H₄³⁺ as a rectangle: a lower bound from the local energy of a combination of Slater functions

An electron moves around these fixed nuclei, with positions (x, y, z) in bohr:
  1: charge 1 at (1.68, 1.2, 0)
  2: charge 1 at (1.68, −1.2, 0)
  3: charge 1 at (−1.68, 1.2, 0)
  4: charge 1 at (−1.68, −1.2, 0)
E is the ground-state energy. In atomic units, without the constant repulsion between the nuclei, H = −∇²/2 + V, where V is the sum over the nuclei of −(charge)/(distance from the nucleus). Write Δ for ∇².
A variational calculation with many Gaussians gives E ≈ −1.6507 (computed). The task is to prove a lower bound without a basis set.

Terms that are alike share a coefficient, and are written as sums:
  Σ is over all the nuclei
  Σ_K is over the pairs (1, 2) and (3, 4), 2.4 apart
  Σ_L is over the pairs (1, 3) and (2, 4), 3.4 apart
  Σ_M is over the pairs (1, 4) and (2, 3), 4.1 apart
Inside a sum, a is the electron's distance from the first nucleus and b from the second. So |∇a| = 1 and Δa = 2/a, and c = ∇a·∇b is the cosine of the angle between the directions to the two nuclei. Also r² = x² + y² + z².

For a positive function P, which may have cusps but no kink across a surface, the local energy of φ = P is
  W = Hφ/φ = V − ΔP/(2P).
For any state ψ, integration by parts gives ⟨ψ|H − W|ψ⟩ = ∫|∇ψ − ψ∇φ/φ|²/2 ≥ 0, so E ≥ inf W (Barta's inequality). If P is a linear combination of fixed functions, W ≥ a given bound is one linear constraint on the coefficients for each point, so the best bound comes from linear programs, and needs no integrals. Only a few constraints are active. Adding a multiple of f to P changes W at the rate ((V − W)f − Δf/2)/P. The sum of these rates, weighted by the active constraints' Lagrange multipliers, is the rate at which the best bound starts to change, so it gives the coefficient's sign. The exception is an f that outgrows P far away, as a negative coefficient would then make P negative. Limits are for ε → 0⁺. Where W diverges, the constraint is that its leading coefficient is not negative, and the rates are those of that coefficient. The rates use the printed coefficients. Multipliers and optimized values are only computed. The multipliers add up to 1, apart from those where W diverges, and negligible ones are left out. “Proved” means that P > 0 and W ≥ the bound were verified for all configurations by interval arithmetic on boxes, with 1/r as a coordinate far away, and with each pole bounded through its coefficient. Proved bounds are rounded down, and the gaps and their percentages come from the bounds and E as printed.

Far away, W tends to −k²/2 if P falls off as exp(−kr), so the bound can only approach E if k ≤ √(−2E) ≈ 1.82. Start with equal orbitals on all the nuclei, P = Σ(exp(−1.5a)). At a nucleus, W has a pole with coefficient 1.5/P minus the charge. For one nucleus of each kind:
  nucleus 1: P ≈ 1.036, coefficient 0.448
No pole is negative, and E ≥ −2.34 is proved, which leaves a gap of 0.69 to the computed E. W is lowest at (0, 0, 0), 2.1 from nuclei 1, 2, 3 and 4, which is constraint (1).

Each new term comes from a scan of simple ones, with exponents and constants sized from the variational calculation. Every candidate in turn is added, with all the coefficients roughly optimized, and is set aside if that fails or makes them very large. One of the rest is picked by how close its bound comes to the computed E, with a penalty for a long formula. The other candidates shown are sampled afterwards, favouring those that gain, but leaving out any that beat it or nearly tie. Pairs of the candidates shown are tried too, though some may be skipped. A pair is kept only if it looks clearly better than those tried that include the term picked and have no tiny coefficient. The search also tries dropping a term that it added earlier. These tries are reported only when they are adopted.

Round 1. About 70 candidates are tried for a term βf, including these:
  f = y² exp(−1.5√(5 + r²))/(5 + r²), Δf = (2/(5 + r²) − 10.5y²/((5 + r²)√(5 + r²)) − 14y²/(5 + r²)² + 2.25r²y²/(5 + r²)² + 7.5r²y²/((5 + r²)²√(5 + r²)) + 8r²y²/(5 + r²)³) exp(−1.5√(5 + r²)).
  f = Σ_M((a + b) exp(−0.75a − 0.75b)), Δf = Σ_M((2/a + 2/b − 6 − 1.5a/b − 1.5b/a + 1.125a + 1.125b − 3c + 1.125ac + 1.125bc) exp(−0.75a − 0.75b)). It outgrows P far away, so on its own it needs β ≥ 0.
  f = Σ_L(exp(−0.75a − 0.75b)), Δf = Σ_L((−1.5/a − 1.5/b + 1.125 + 1.125c) exp(−0.75a − 0.75b)).
  f = x² exp(−1.5√(5 + r²))/(5 + r²), Δf = (2/(5 + r²) − 10.5x²/((5 + r²)√(5 + r²)) − 14x²/(5 + r²)² + 2.25r²x²/(5 + r²)² + 7.5r²x²/((5 + r²)²√(5 + r²)) + 8r²x²/(5 + r²)³) exp(−1.5√(5 + r²)).
  f = Σ_M((a − b) exp(−1.5a) + (b − a) exp(−1.5b)), Δf = Σ_M((2/a − 2/b − 6 + 3b/a + 2.25a − 2.25b + 3c) exp(−1.5a) + (−2/a + 2/b − 6 + 3a/b − 2.25a + 2.25b + 3c) exp(−1.5b)).
  f = Σ_L(ab exp(−0.75a − 0.75b)), Δf = Σ_L((2a/b + 2b/a − 3a − 3b + 2c + 1.125ab − 1.5ac − 1.5bc + 1.125abc) exp(−0.75a − 0.75b)). It outgrows P far away, so on its own it needs β ≥ 0.
  f = Σ_K(b exp(−1.5a) + a exp(−1.5b)), Δf = Σ_K((2/b − 3b/a + 2.25b − 3c) exp(−1.5a) + (2/a − 3a/b + 2.25a − 3c) exp(−1.5b)). It outgrows P far away, so on its own it needs β ≥ 0.
With all the coefficients optimized again:
  f | rate at (1) | best β | bound
  y² exp(−1.5√(5 + r²))/(5 + r²) | −0.039 | −1.3 | −2.29
  Σ_M((a + b) exp(−0.75a − 0.75b)) | 1.8 | 1.9 | −1.92
  Σ_L(exp(−0.75a − 0.75b)) | 0.37 | 3.5 | −2.13
  x² exp(−1.5√(5 + r²))/(5 + r²) | −0.039 | −1.4 | −2.29
  Σ_M((a − b) exp(−1.5a) + (b − a) exp(−1.5b)) | 3 | 0.15 | −1.88
  Σ_L(ab exp(−0.75a − 0.75b)) | 1.8 | 0.79 | −2.05
  Σ_K(b exp(−1.5a) + a exp(−1.5b)) | 0.0021 | no gain (meaning under about 1% of what is left to gain)
Some of their pairs, including the one that looked best, as βf + γg:
  f | g | best β, γ | bound
  Σ_M((a + b) exp(−0.75a − 0.75b)) | x² exp(−1.5√(5 + r²))/(5 + r²) | 1.4, 17 | −1.85
  Σ_M((a + b) exp(−0.75a − 0.75b)) | Σ_K(b exp(−1.5a) + a exp(−1.5b)) | 0.91, −0.14 | −1.78
  Σ_L(ab exp(−0.75a − 0.75b)) | Σ_K(b exp(−1.5a) + a exp(−1.5b)) | 0.34, −0.14 | −1.93
  x² exp(−1.5√(5 + r²))/(5 + r²) | Σ_M((a − b) exp(−1.5a) + (b − a) exp(−1.5b)) | −1.1, 0.15 | −1.84
Keep Σ_M((a + b) exp(−0.75a − 0.75b)) and Σ_K(b exp(−1.5a) + a exp(−1.5b)), so that P = Σ(exp(−1.5a)) + β Σ_M((a + b) exp(−0.75a − 0.75b)) + γ Σ_K(b exp(−1.5a) + a exp(−1.5b)).
With γ = −0.14 and β = 0.91, E ≥ −1.782 is proved, which leaves a gap of 0.13.
At the optimum, the active constraints are:
  (1) (0.94, 1.37, 0), 0.76 from nucleus 1: multiplier 0.73
  (2) (1.3, 0, 0), 1.3 from nuclei 1 and 2: multiplier 0.27

Round 2. About 70 candidates are tried for a term δf, including these:
  f = z² exp(−2√(5 + r²)), Δf = (2 + 4r²z²/(5 + r²) + 2r²z²/((5 + r²)√(5 + r²)) − 14z²/√(5 + r²)) exp(−2√(5 + r²)).
  f = Σ(exp(−2a)), Δf = Σ((4 − 4/a) exp(−2a)).
  f = Σ_L(exp(−1.5b)/(5 + a) + exp(−1.5a)/(5 + b)), Δf = Σ_L((−3/(a(5 + b)) + 2.25/(5 + b) − 2/(b(5 + b)²) + 3c/(5 + b)² + 2/(5 + b)³) exp(−1.5a) + (−3/(b(5 + a)) + 2.25/(5 + a) − 2/(a(5 + a)²) + 3c/(5 + a)² + 2/(5 + a)³) exp(−1.5b)).
  f = Σ_L(b² exp(−1.5a) + a² exp(−1.5b)), Δf = Σ_L((6 − 3b²/a + 2.25b² − 6bc) exp(−1.5a) + (6 − 3a²/b + 2.25a² − 6ac) exp(−1.5b)). It outgrows P far away, so δ ≥ 0.
  f = Σ_K(b² exp(−1.5a) + a² exp(−1.5b)), Δf = Σ_K((6 − 3b²/a + 2.25b² − 6bc) exp(−1.5a) + (6 − 3a²/b + 2.25a² − 6ac) exp(−1.5b)). It outgrows P far away, so δ ≥ 0.
With all the coefficients optimized again:
  f | rates at (1), (2) | weighted sum | best δ | bound
  z² exp(−2√(5 + r²)) | −0.0082, −0.010 | −0.0087 | −3.9 | −1.749
  Σ(exp(−2a)) | −0.0084, −0.26 | −0.076 | −0.20 | −1.763
  Σ_L(exp(−1.5b)/(5 + a) + exp(−1.5a)/(5 + b)) | 0.034, −0.029 | 0.017 | 1.5 | −1.771
  Σ_L(b² exp(−1.5a) + a² exp(−1.5b)) | −6.7, −3.5 | −5.8 | no gain
  Σ_K(b² exp(−1.5a) + a² exp(−1.5b)) | 1.47, −3.94 | 0.0093 | no gain
Keep z² exp(−2√(5 + r²)), so that P = Σ(exp(−1.5a)) + β Σ_M((a + b) exp(−0.75a − 0.75b)) + γ Σ_K(b exp(−1.5a) + a exp(−1.5b)) + δz² exp(−2√(5 + r²)).
With δ = −4, γ = −0.132 and β = 1, E ≥ −1.752 is proved, which leaves a gap of 0.10.

Round 3. About 70 candidates are tried for a term ηf, including these:
  f = Σ(a exp(−2a)), Δf = Σ((2/a − 8 + 4a) exp(−2a)).
  f = Σ_L((a − b) exp(−1.5a) + (b − a) exp(−1.5b)), Δf = Σ_L((2/a − 2/b − 6 + 3b/a + 2.25a − 2.25b + 3c) exp(−1.5a) + (−2/a + 2/b − 6 + 3a/b − 2.25a + 2.25b + 3c) exp(−1.5b)).
  f = Σ_M((a − b) exp(−1.5a) + (b − a) exp(−1.5b)).
  f = Σ(exp(−2a)).
With all the coefficients optimized again:
  f | best η | bound
  Σ(a exp(−2a)) | 0.13 | −1.727
  Σ_L((a − b) exp(−1.5a) + (b − a) exp(−1.5b)) | 0.034 | −1.737
  Σ_M((a − b) exp(−1.5a) + (b − a) exp(−1.5b)) | 0.041 | −1.740
  Σ(exp(−2a)) | −0.21 | −1.734
Keep Σ(a exp(−2a)), so that P = Σ(exp(−1.5a)) + β Σ_M((a + b) exp(−0.75a − 0.75b)) + γ Σ_K(b exp(−1.5a) + a exp(−1.5b)) + δz² exp(−2√(5 + r²)) + η Σ(a exp(−2a)).
With η = 0.13, δ = −3.5, γ = −0.147 and β = 0.96, E ≥ −1.729 is proved, which leaves a gap of 0.078.
At the optimum, the active constraints are:
  (1) (1.33, 0, 0), 1.3 from nuclei 1 and 2: multiplier 0.5
  (2) (1.12, 1.53, 0), 0.65 from nucleus 1: multiplier 0.4
  (3) (0, 0, 1.6), 2.6 from nuclei 1, 2, 3 and 4: multiplier 0.1
  (4) (1.68 + ε, 1.2, 0), on nucleus 1: the coefficient of 1/ε in W, multiplier 0.1

Round 4. So far k = 1.5. Try other values in P = Σ(exp(−ka)) + β Σ_M((a + b) exp(−0.5ka − 0.5kb)) + γ Σ_K(b exp(−ka) + a exp(−kb)) + δz² exp(−2√(5 + r²)) + η Σ(a exp(−2a)), optimizing the coefficients for each:
  k = 1.3: −1.788
  k = 1.4: −1.751
  k = 1.5: −1.727
  k = 1.7: −1.773
  k = 1.8: set aside (meaning that the optimization failed, or made a coefficient far larger)
So k stays at 1.5.

Round 5. About 70 candidates are tried for a term ζf, including these:
  f = Σ_K(exp(−0.75a − 0.75b)/(a + b)), Δf = Σ_K((−1.5/(a(a + b)) − 1.5/(b(a + b)) + 1.125(1 + c)/(a + b) − 2/(a(a + b)²) − 2/(b(a + b)²) + 3(1 + c)/(a + b)² + 4(1 + c)/(a + b)³) exp(−0.75a − 0.75b)).
  f = Σ_M(b exp(−1.5a) + a exp(−1.5b)), Δf = Σ_M((2/b − 3b/a + 2.25b − 3c) exp(−1.5a) + (2/a − 3a/b + 2.25a − 3c) exp(−1.5b)).
  f = Σ_L(ab exp(−a − b)), Δf = Σ_L((2a/b + 2b/a − 4a − 4b + 2c + 2ab − 2ac − 2bc + 2abc) exp(−a − b)).
  f = z² exp(−2√(2 + r²)), Δf = (2 + 4r²z²/(2 + r²) + 2r²z²/((2 + r²)√(2 + r²)) − 14z²/√(2 + r²)) exp(−2√(2 + r²)).
  f = Σ_L(exp(−2a − 2b)), Δf = Σ_L((−4/a − 4/b + 8 + 8c) exp(−2a − 2b)).
One more from the sample is left out, because its weighted sum of rates is unreliable.
With all the coefficients optimized again:
  f | rates at (1), (2), (3), (4) | weighted sum | best ζ | bound
  Σ_K(exp(−0.75a − 0.75b)/(a + b)) | 0.11, −0.037, −0.019, 0.012 | 0.040 | 0.15 | −1.725
  Σ_M(b exp(−1.5a) + a exp(−1.5b)) | −1.4, 0.43, −0.61, 2.1 | −0.38 | −0.011 | −1.726
  Σ_L(ab exp(−a − b)) | −0.0032, −0.12, 0.12, −0.14 | −0.052 | −0.46 | −1.718
  z² exp(−2√(2 + r²)) | −0.0353, −0.0179, 0.277, 0 | 0.0029 | no gain
  Σ_L(exp(−2a − 2b)) | −0.0011, 0.0043, −0.00079, 0.0013 | 0.0012 | no gain
Keep Σ_L(ab exp(−a − b)), so that P = Σ(exp(−1.5a)) + β Σ_M((a + b) exp(−0.75a − 0.75b)) + γ Σ_K(b exp(−1.5a) + a exp(−1.5b)) + δz² exp(−2√(5 + r²)) + η Σ(a exp(−2a)) + ζ Σ_L(ab exp(−a − b)).
With ζ = −0.5, η = 0.14, δ = −4.3, γ = −0.148 and β = 1.29, E ≥ −1.72 is proved, which leaves a gap of 0.069.
At the optimum, the active constraints are:
  (1) (1.43, 0, 0), 1.2 from nuclei 1 and 2: multiplier 0.48
  (2) (1.19, 1.99, 0), 0.93 from nucleus 1: multiplier 0.43
  (3) (0, 0, 1.6), 2.6 from nuclei 1, 2, 3 and 4: multiplier 0.09
  (4) (1.68 + ε, 1.2, 0), on nucleus 1: the coefficient of 1/ε in W, multiplier 0.14

Round 6. About 70 candidates are tried for a term κf, including these:
  f = r² exp(−1.5√(5 + r²)), Δf = (6 + 2.25r⁴/(5 + r²) + 1.5r⁴/((5 + r²)√(5 + r²)) − 10.5r²/√(5 + r²)) exp(−1.5√(5 + r²)). It outgrows P far away, so κ ≥ 0.
  f = Σ_K(exp(−1.5a − 0.75b) + exp(−0.75a − 1.5b)), Δf = Σ_K((−3/a − 1.5/b + 2.8125 + 2.25c) exp(−1.5a − 0.75b) + (−1.5/a − 3/b + 2.8125 + 2.25c) exp(−0.75a − 1.5b)).
  f = Σ(a exp(−4a)), Δf = Σ((2/a − 16 + 16a) exp(−4a)).
  f = r² exp(−1.5√(2 + r²)), Δf = (6 + 2.25r⁴/(2 + r²) + 1.5r⁴/((2 + r²)√(2 + r²)) − 10.5r²/√(2 + r²)) exp(−1.5√(2 + r²)). It outgrows P far away, so κ ≥ 0.
With all the coefficients optimized again:
  f | rates at (1), (2), (3), (4) | weighted sum | best κ | bound
  r² exp(−1.5√(5 + r²)) | −0.024, 0.016, 0.077, −0.044 | −0.0039 | no gain
  Σ_K(exp(−1.5a − 0.75b) + exp(−0.75a − 1.5b)) | 0.18, −0.073, −0.047, 0.074 | 0.061 | 0.72 | −1.696
  Σ(a exp(−4a)) | −0.075, −0.052, −0.0061, −0.99 | −0.20 | −0.032 | −1.714
  r² exp(−1.5√(2 + r²)) | −0.020, 0.031, 0.28, −0.099 | 0.015 | no gain
Keep Σ_K(exp(−1.5a − 0.75b) + exp(−0.75a − 1.5b)), so that P = Σ(exp(−1.5a)) + β Σ_M((a + b) exp(−0.75a − 0.75b)) + γ Σ_K(b exp(−1.5a) + a exp(−1.5b)) + δz² exp(−2√(5 + r²)) + η Σ(a exp(−2a)) + ζ Σ_L(ab exp(−a − b)) + κ Σ_K(exp(−1.5a − 0.75b) + exp(−0.75a − 1.5b)).
With κ = 0.7, ζ = −1.5, η = 0.18, δ = −8.5, γ = −0.07 and β = 2.65, E ≥ −1.698 is proved, which leaves a gap of 0.047.
At the optimum, the active constraints are:
  (1) (1.1, 0.76, 0), 0.73 from nucleus 1: multiplier 0.45
  (2) (0.68, 1.78, 0), 1.2 from nucleus 1: multiplier 0.4
  (3) (0, 0, 1.6), 2.6 from nuclei 1, 2, 3 and 4: multiplier 0.11
  (4) (1.8, 1.4, 0), 0.23 from nucleus 1: multiplier 0.04
  (5) (1.68 + ε, 1.2, 0), on nucleus 1: the coefficient of 1/ε in W, multiplier 0.02

Round 7. About 60 candidates are tried for a term νf, including these:
  f = Σ_L(exp(−0.75a − 0.75b)).
  f = Σ_L(exp(−1.5b)/(5 + a) + exp(−1.5a)/(5 + b)).
  f = Σ_L(exp(−2a − 2b)).
  f = Σ_L(exp(−1.5b)/(1 + a) + exp(−1.5a)/(1 + b)), Δf = Σ_L((−3/(a(1 + b)) + 2.25/(1 + b) − 2/(b(1 + b)²) + 3c/(1 + b)² + 2/(1 + b)³) exp(−1.5a) + (−3/(b(1 + a)) + 2.25/(1 + a) − 2/(a(1 + a)²) + 3c/(1 + a)² + 2/(1 + a)³) exp(−1.5b)).
  f = Σ_L(exp(−a − b)), Δf = Σ_L((−2/a − 2/b + 2 + 2c) exp(−a − b)).
With all the coefficients optimized again:
  f | rates at (1), (2), (3), (4), (5) | weighted sum | best ν | bound
  Σ_L(exp(−0.75a − 0.75b)) | 0.0046, 0.065, 0.0074, −0.065, −0.017 | 0.026 | 0.45 | −1.690
  Σ_L(exp(−1.5b)/(5 + a) + exp(−1.5a)/(5 + b)) | 0.0011, 0.0027, −0.0093, 0.11, 0.033 | 0.0056 | 3.1 | −1.689
  Σ_L(exp(−2a − 2b)) | 0.00095, 0.0016, −0.00040, −0.00029, 0.00072 | 0.0010 | 5.7 | −1.694
  Σ_L(exp(−1.5b)/(1 + a) + exp(−1.5a)/(1 + b)) | 0.015, 0.026, −0.022, 0.19, 0.064 | 0.024 | 0.60 | −1.690
  Σ_L(exp(−a − b)) | 0.010, 0.036, −0.0060, −0.013, −0.00091 | 0.018 | 0.71 | −1.690
Keep Σ_L(exp(−1.5b)/(5 + a) + exp(−1.5a)/(5 + b)), so that P = Σ(exp(−1.5a)) + β Σ_M((a + b) exp(−0.75a − 0.75b)) + γ Σ_K(b exp(−1.5a) + a exp(−1.5b)) + δz² exp(−2√(5 + r²)) + η Σ(a exp(−2a)) + ζ Σ_L(ab exp(−a − b)) + κ Σ_K(exp(−1.5a − 0.75b) + exp(−0.75a − 1.5b)) + ν Σ_L(exp(−1.5b)/(5 + a) + exp(−1.5a)/(5 + b)).
With ν = 3, κ = 1.2, ζ = −1.5, η = 0.28, δ = −9, γ = −0.102 and β = 3.05, E ≥ −1.69 is proved, which leaves a gap of 0.039.

In all, P = Σ(exp(−1.5a)) + 3.05 Σ_M((a + b) exp(−0.75a − 0.75b)) − 0.102 Σ_K(b exp(−1.5a) + a exp(−1.5b)) − 9z² exp(−2√(5 + r²)) + 0.28 Σ(a exp(−2a)) − 1.5 Σ_L(ab exp(−a − b)) + 1.2 Σ_K(exp(−1.5a − 0.75b) + exp(−0.75a − 1.5b)) + 3 Σ_L(exp(−1.5b)/(5 + a) + exp(−1.5a)/(5 + b))
gives E ≥ −1.69. The gap is 2.4% of the binding energy, −E.